Ground-state bootstrap of a loop of four Josephson junctions

Superconducting islands 1, 2 and 3 and the ground, 0, are joined by the junctions 1–0 (area 0.75), 1–3, 2–0 and 2–3 (flux phase π). A junction of the default area, 1, has capacitance C and Josephson energy 1, in units of e²/2C. A further capacitance C joins 1–2. H = 4nᵀc⁻¹n + V, where c is the capacitance matrix in units of C, nⱼ = −i ∂/∂φⱼ counts Cooper pairs, with no cut-off, and
  V = −0.75 cos φ₁ − cos φ₂ − cos(φ₁ − φ₃) + cos(φ₂ − φ₃).
Bound the ground energy E₀ on both sides.

Bounds, including derived ones, are rounded outwards (lower ones down, upper ones up). Gaps and growth factors come from the printed numbers.

Here c = [2.75, −1, −1; −1, 3, −1; −1, −1, 2], so the charging energy is (80n₁² + 96n₁n₂ + 128n₁n₃ + 72n₂² + 120n₂n₃ + 116n₃²)/27. The ground state is invariant under (φ₁, φ₂, φ₃) → (−φ₁, −φ₂, −φ₃). For an angle θ, write i[H, θ] = 2κm with [θ, m] = i, and V′ = i[m, V]. The stationarity of m sin tθ is the recursion 2κt⟨m cos tθ m⟩ = ⟨V′ sin tθ⟩ − ½κt³⟨cos tθ⟩. For instance, at t = 1:
  θ = φ₁: κ = 80/27, m = n₁ + 0.6n₂ + 0.8n₃, V′ = 0.75 sin φ₁ + 0.6 sin φ₂ + 0.2 sin(φ₁ − φ₃) + 0.2 sin(φ₂ − φ₃)
    ⟨m cos θ m⟩ = (405 − 1600⟨cos φ₁⟩ + 108⟨cos φ₃⟩ − 405⟨cos 2φ₁⟩ − 324⟨cos(φ₁ + φ₂)⟩ + 324⟨cos(φ₁ − φ₂)⟩ − 108⟨cos(2φ₁ − φ₃)⟩ − 108⟨cos(φ₁ + φ₂ − φ₃)⟩ + 108⟨cos(φ₁ − φ₂ + φ₃)⟩)/6400
  θ = φ₁ − φ₃: κ = 68/27, m = (4n₁ − 3n₂ − 13n₃)/17, V′ = (3 sin φ₁ − 3 sin φ₂ + 17 sin(φ₁ − φ₃) − 10 sin(φ₂ − φ₃))/17
    ⟨m cos θ m⟩ = (459 + 81⟨cos φ₃⟩ − 1156⟨cos(φ₁ − φ₃)⟩ − 270⟨cos(φ₁ − φ₂)⟩ − 81⟨cos(2φ₁ − φ₃)⟩ + 81⟨cos(φ₁ + φ₂ − φ₃)⟩ − 81⟨cos(φ₁ − φ₂ − φ₃)⟩ − 459⟨cos(2φ₁ − 2φ₃)⟩ + 270⟨cos(φ₁ + φ₂ − 2φ₃)⟩)/4624

For a real periodic F, H is the local energy ε = (H exp F)/exp F plus a positive form in the operators ∂ⱼ − ∂ⱼF. Take
  F = 0.2 cos φ₁ + 0.3 cos φ₂ + 0.26 cos(φ₁ − φ₃) − 0.26 cos(φ₂ − φ₃)
  ∂₁F = −0.2 sin φ₁ − 0.26 sin(φ₁ − φ₃)
  ∂₂F = −0.3 sin φ₂ + 0.26 sin(φ₂ − φ₃)
  ∂₃F = 0.26 sin(φ₁ − φ₃) − 0.26 sin(φ₂ − φ₃)
  ε = (−23592 − 10625 cos φ₁ − 13500 cos φ₂ + 260 cos φ₃ + 4000 cos 2φ₁ + 7200 cos(φ₁ + φ₂) − 23300 cos(φ₁ − φ₃) − 440 cos(φ₁ − φ₂) + 8100 cos 2φ₂ + 23300 cos(φ₂ − φ₃) + 2080 cos(2φ₁ − φ₃) − 260 cos(φ₁ + φ₂ − φ₃) − 2080 cos(φ₁ − φ₂ + φ₃) + 2340 cos(φ₁ − φ₂ − φ₃) − 2340 cos(2φ₂ − φ₃) + 5746 cos(2φ₁ − 2φ₃) − 6760 cos(φ₁ + φ₂ − 2φ₃) + 5746 cos(2φ₂ − 2φ₃))/67500
A sum of squares proves ε ≥ −0.93, so E₀ ≥ −0.93.

At level L, an operator O combines products of up to L of V's exponentials, and of up to L − 1 with one nⱼ. Every state has ⟨O†O⟩ ≥ 0, and the ground state is stationary and has ⟨O†[H, O]⟩ ≥ 0 too. The least and greatest ⟨H⟩ that they allow bound E₀, by exactly checked semidefinite duals. The gap is from the lower bound to the best trial energy, relative to the energy gained from V, −E₀ ≈ 0.595.

L | operators | lower, from ⟨O†O⟩ alone | lower | upper | gap | seconds
1 | 12 | −0.906 | −0.687 | none | 0.15 | 0.1
2 | 62 | −0.607 | −0.5973 | 1.154 | 0.0035 | 5

Trial states give E₀ ≤ −0.270 (a product state) and E₀ ≤ −0.5952 (all |nⱼ| ≤ 9). The bootstrap's upper bound can't pass about 0.041, the ground energy with n shifted by (0, 0, 0.5), whose commutators are the same. With constraints left out at level 2:

restriction | lower | distance from the best trial energy grows by
no exponential multiplies an nⱼ | −0.612 | ×8.0
only multiples of one term's angle | −0.6034 | ×3.9
⟨O†[H, O]⟩ ≥ 0 only at level 1, stationarity kept | −0.6051 | ×4.7
no product of two exponentials | −0.615 | ×9.4
no new operator uses φ₂ | −0.614 | ×9.0

The constraints bound other means too. The last two columns are uncertified.

mean of | certified at level 2, with ⟨H⟩ ≤ the trial energy | an optimum of ⟨O†O⟩ ≥ 0 at level 1 | product state
cos φ₁ | [0.164, 0.190] | 0.24 | 0.23
cos(φ₁ − φ₃) | [0.305, 0.340] | 0.42 | −0.0060
cos φ₂ | [0.281, 0.312] | 0.39 | 0.34
cos(φ₂ − φ₃) | [−0.340, −0.305] | −0.42 | −0.0088
n₁² | [0.071, 0.085] | 0.083 | 0.028
n₁n₂ | [−0.0036, −0.0005] | −0.0016 | 0 within 10⁻⁴
n₃² | [0.105, 0.121] | 0.12 | 0.00033

O = 0.7 sin φ₁ − 0.7 sin φ₂ − sin(φ₁ − φ₃) − sin(φ₂ − φ₃) has zero mean, ⟨O[H, O]⟩ ≤ 3.76 and ⟨O²⟩ ≥ 1.705, so E₁ − E₀ ≤ 2.206 (diagonalization gives 1.638). With a flux phase of 0 on junction 2–3 instead, level 2 and a trial state put E₀ in [−0.7330, −0.7241], lower by at least 0.126. Second-order perturbation theory gives −0.6795, which is provably too low.